How much charge puts SiH¹⁴⁺'s 1sσ level at −112.5?

An electron in ℝ³ has H = −½Δ − λ(14/r_A + 1/r_B) in atomic units, with A and B fixed 0.1 apart. 1sσ is the lowest level with axial angular momentum 0. We enclose the coupling λ at which its energy is −112.5.

Bounds are rounded outwards (lower ones down, upper ones up), and the denominator ⟨P·WP⟩ is rounded down. Gaps come from the printed bounds.

Put ξ = (r_A+r_B)/0.1, η = (r_B−r_A)/0.1 and ψ = e^(−0.75ξ)P(ξ,η). Times 2r_Ar_B, the equation becomes LP = λWP, with W = 1.5ξ + 1.3η ≥ 0.2 and
LP = −(ξ²−1)(P_ξξ − 1.5P_ξ) − 2ξ(P_ξ − 0.75P) − (1−η²)(P_ηη − 0.5625P) + 2ηP_η.
L is symmetric for the weight e^(−1.5ξ), under which ξ and η are independent, with ⟨ξ⟩ = 5/3, ⟨ξ²⟩ = 29/9, ⟨η²⟩ = 1/3, ⟨η⁴⟩ = 1/5, ⟨η⁶⟩ = 1/7, ⟨η⁸⟩ = 1/9 and ⟨η¹⁰⟩ = 1/11.

λ is the lowest eigenvalue of this problem, and Temple's bound needs a floor ρ under the second. The values of 1/λ are the eigenvalues of the attraction relative to −½Δ + 112.5. For one charge Z they are (1/15)Z times 1 (once), 1/2, 1/3, …, from hydrogen's levels at m = 0. By Weyl's inequality, the sum's second is at most A's second plus B's first. So 1/λ₂ ≤ (14/15)(1/2) + (1/15)(1), and ρ = 15/8 will do. Adding the two top ones already gives λ ≥ 1.

L acts as
L(1) = 0.5625 + 1.5ξ − 0.5625η²,
L(η) = 2.5625η + 1.5ξη − 0.5625η³,
L(η²) = −2 + 6.5625η² + 1.5ξη² − 0.5625η⁴,
L(η³) = −6η + 12.5625η³ + 1.5ξη³ − 0.5625η⁵,
so P = 16 + 11η + 4η² + η³ has LP = 1 + 24ξ + 22.1875η + 16.5ξη + 17.25η² + 6ξη² + 6.375η³ + 1.5ξη³ − 2.25η⁴ − 0.5625η⁵ and WP = 24ξ + 20.8η + 16.5ξη + 14.3η² + 6ξη² + 5.2η³ + 1.5ξη³ + 1.3η⁴.
Then ⟨P·LP⟩/⟨P·WP⟩ ≈ 1081.286/1052.076, the mean, is between 1.02776 and 1.02777, so λ ≤ 1.02777. The residual f = LP − 1.03WP is
1 − 0.72ξ + 0.7635η − 0.495ξη + 2.521η² − 0.18ξη² + 1.019η³ − 0.045ξη³ − 3.589η⁴ − 0.5625η⁵.
Averaged over η, f² is about 1.795 − 2.129ξ + 0.7022ξ², and its exact coefficients give ⟨f²⟩ ≤ 0.510. The variance is at most ⟨f²/W⟩/⟨P·WP⟩, and W ≥ 0.2 puts that under 0.510/(0.2×1052.076) ≤ 0.00243. Temple's bound, mean − variance/(ρ − mean), is λ ≥ 1.02776 − 0.00243/(15/8 − 1.02777) ≥ 1.0248.

Goerisch's device recovers what W ≥ 0.2 wastes: for any polynomial w, ⟨f²/W⟩ ≤ 2⟨fw⟩ − ⟨Ww²⟩ + ⟨(f−Ww)²⟩/0.2. From 2.55 at w = 0, the best w of degrees (0,1) in ξ and η gives 2.05 (λ ≥ 1.02546), (1,2) gives 0.822 (λ ≥ 1.02683), (1,4) gives 0.499 (λ ≥ 1.02720), (2,6) gives 0.316 (λ ≥ 1.02740) and (4,8) gives 0.256 (λ ≥ 1.02747).

At w = 0, dropping any term but the 16 from 16 + 11η + 4η² + η³ leaves only λ ≤ 1.14 without 11η, [0.64, 1.04] without 4η² and [1.006, 1.029] without η³.

Lehmann's method maximizes Temple's bound over all P of given degrees in ξ and η, still with ρ = 15/8. The small w has the same degrees as P, and the large w, which the gap refers to, one more in ξ and two more in η. Each row raises whichever degree turns out to help more.
degrees | λ ≥ (small w) | λ ≥ (large w) | λ ≤ | gap/λ | time
(0,0) | none | 0.767 | 1.150 | 37% | 1 ms
(0,1) | 0.858 | 1.005 | 1.037 | 3.1% | 2 ms
(0,2) | 1.0160 | 1.0257 | 1.0280 | 0.22% | 2 ms
(0,3) | 1.02613 | 1.02741 | 1.02774 | 0.032% | 4 ms
(1,3) | 1.027369 | 1.027597 | 1.027687 | 0.0088% | 10 ms
(1,4) | 1.027510 | 1.027636 | 1.027683 | 0.0046% | 20 ms
(2,4) | 1.027645 | 1.027669 | 1.027680 | 0.0011% | 40 ms
(3,4) | 1.0276699 | 1.0276764 | 1.0276795 | 0.00030% | 60 ms
(4,4) | 1.0276754 | 1.0276781 | 1.0276794 | 0.00013% | 0.1 s

By scaling, charges 14 and 1 at the distance 0.1λ have the energy (−112.5)/λ². By the virial theorem, distance times energy falls as they part, so SiH¹⁴⁺ at 0.1 has 1sσ above (−112.5)/1.027678 ≥ −109.5.